Is there a complete gap above band 2 of a rectangular lattice with plane group p2mg?

An atom in the infinite continuum has H = −∇² + V with

V = 3 sin x sin y + 2 sin x sin 2y.

The coordinates are the phases bᵢ·r of the cell's reciprocal basis, so ∇² = ∂x² + 0.75∂y², with energies in units of ħ²b₁²/2m. Reciprocal vectors G = (h, j) have integer entries, and |G|² = h² + 0.75j². Bound Δ = min E₃(k) − max E₂(k), over the whole Brillouin zone of the primitive cell.

Bounds are rounded outwards (lower ones down, upper ones up), and squared distances are rounded up. Percentages and bounds on Δ come from the printed numbers, unless marked “before rounding” or “by slope”.

Term by term V ≥ −(3×1 + 2×1) = −5, and subdividing the cell proves V ≥ v = −4.35. Treated as separate oscillators (uncertified), the wells give Δ ≈ 2.4.

well at (in units of π) | per primitive cell | V | curvatures κ | quanta √(2κ) | lowest level
(3/2, 0.32) | 2 | −4.34 | 4.34, 7.37 | 2.95, 3.84 | −0.95
(1/2, 0.87) | 2 | −0.27 | 0.267, 3.46 | 0.731, 2.63 | 1.41

Symmetry and time reversal leave 1/4 of the zone, a quadrilateral with corners Γ = (0, 0), Y = (0, 1/2), X = (1/2, 0) and S = (1/2, 1/2), where |k|² ≤ 7/16. Plane waves up to a cutoff give upper bounds. On the rest H(k) ≥ d(G) = (|G| − |k|max)² − 4.35. If every d exceeds 0.7, subtracting Σ V|G⟩⟨G|V/(d − 0.7) over them (Schur) gives a lower matrix, whose levels below 0.7 are lower bounds at every k. Where a coarse search puts the edges, the two matrices give:

G² up to | waves | least d | E₂ at Γ | E₃ at (3/10, 1/2)
3 | 11 | (√4 − 0.661)² − 4.35 ≈ −2.6 | ≤ −0.95, no lower bound | ≤ 0.65, no lower bound
6.75 | 23 | (√7 − 0.661)² − 4.35 ≈ −0.4 | ≤ −1.19, no lower bound | ≤ 0.54, no lower bound
13 | 51 | (√15.75 − 0.661)² − 4.35 ≈ 6.6 | [−1.3496, −1.3400] | [0.4237, 0.4326]
27 | 95 | (√27.75 − 0.661)² − 4.35 ≈ 16.9 | [−1.34369, −1.34363] | [0.42810, 0.42820]

With 95 waves, the symmetry points and corners show that Δ ≤ 0.45 + 1.35 = 1.8:

k | levels for V = 0 | lower bands, roughly | E₂ | E₃
Γ | 0, 3/4 (×2) | −1.5 | [−1.35, −1.34] | [0.44, 0.45]
Y | 3/16 (×2), 19/16 (×4) | −1.4 | [−1.36, −1.35] | [0.48, 0.49]
X | 1/4 (×2), 1 (×4) | −1.4 | [−1.41, −1.40] | [0.61, 0.62]
S | 7/16 (×4) | −1.4 | [−1.41, −1.40] | [0.47, 0.48]

In between, use that H(k) − |k|² is affine in k. Cut the domain into six cells and freeze the two lowest states of each centre. Their top Ritz value is at least E₂ and convex in k, so the corners prove E₂ ≤ −1.27:

corners | top Ritz value there
Γ, Y, (1/4, 1/4) | −1.27, −1.29, −1.33
Γ, (1/4, 0), (1/4, 1/4) | −1.30, −1.34, −1.33
(1/4, 0), X, (1/4, 1/4) | −1.34, −1.36, −1.33
(1/4, 1/4), Y, (1/4, 1/2) | −1.33, −1.31, −1.35
(1/4, 1/4), (1/4, 1/2), S | −1.33, −1.35, −1.36
(1/4, 1/4), X, S | −1.33, −1.34, −1.33

For E₃, cut the domain afresh, and in each cell add to the lower matrix a large multiple of the projector on the centre's two lowest states. That has rank two, so the least eigenvalue μ is still at most E₃. For any point c, μ − |k − c|² is concave in k, so its least value at the corners bounds the whole cell. With rounded entries this gives E₃ ≥ 0.40:

corners | μ there | c | squared distance to c | least difference
Γ, (0, 1/4), (1/4, 1/4) | 0.43, 0.46, 0.44 | (0.11, 0.11) | 0.03, 0.03, 0.04 | 0.40
Γ, X, (1/4, 1/4) | 0.43, 0.57, 0.44 | (0.11, 0.11) | 0.03, 0.17, 0.04 | 0.40
(0, 1/4), Y, (1/4, 1/4) | 0.46, 0.47, 0.42 | (0.18, 0.32) | 0.04, 0.06, 0.01 | 0.41
(1/4, 1/4), Y, (1/4, 1/2) | 0.43, 0.48, 0.42 | (0.24, 0.4) | 0.02, 0.07, 0.01 | 0.41
(1/4, 1/4), (1/4, 1/2), S | 0.44, 0.42, 0.44 | (0.34, 0.43) | 0.04, 0.02, 0.03 | 0.40
(1/4, 1/4), X, S | 0.43, 0.59, 0.43 | (0.38, 0.38) | 0.03, 0.13, 0.03 | 0.40

Conversely, E₂ ≥ −1.34369 at Γ and E₃ ≤ 0.42818 at about (0.305, 0.500), found by the bisection below, so Δ ≤ 1.77187. The slack is the distance to that, as a share of its size. Now bisect the worst cell repeatedly, each half keeping its parent's bound if that is better. Here the corner values and distances aren't rounded. For comparison, the last column uses only that √(E + 4.35) has slope at most 1 in k, with at least as many cells.

cells | max E₂ ≤ | min E₃ ≥ | Δ ≥ | slack | time | Δ ≥, by slope
2 + 2 | −1.19 | 0.26 | 1.45 | 18% | 14 ms | −1.04
6 + 6 | −1.279 | 0.407 | 1.686 | 4.8% | 57 ms | −0.01
24 + 24 | −1.3382 | 0.4275 | 1.7657 | 0.35% | 0.2 s | 0.87
100 + 100 | −1.34362 | 0.42808 | 1.77170 | 0.0096% | 1.0 s | 1.36

So 1.77170 ≤ Δ ≤ 1.77187, and the gap is complete. Before rounding, the cutoff's uncertainty in the two levels behind the upper bound makes up 93% of this interval. Discarding the cells whose bounds rule them out puts the maximum within 0.049 of Γ and the minimum within 0.030 of (0.305, 0.5), up to symmetry, so the gap is indirect. The symmetry points and corners alone overestimate Δ by at least 0.44 + 1.34 − 1.772 = 0.008. The oscillator estimate is about 1.4 times the gap.

The same proof at other depths gives:

V scaled by | max E₂ | min E₃ | Δ
0.25 | [0.42, 0.43] | [0.55, 0.56] | [0.12, 0.14]
0.5 | [−0.10, −0.09] | [0.56, 0.58] | [0.65, 0.68]
0.75 | [−0.69, −0.68] | [0.52, 0.53] | [1.20, 1.22]
1 | [−1.34369, −1.34362] | [0.42808, 0.42818] | [1.77170, 1.77187]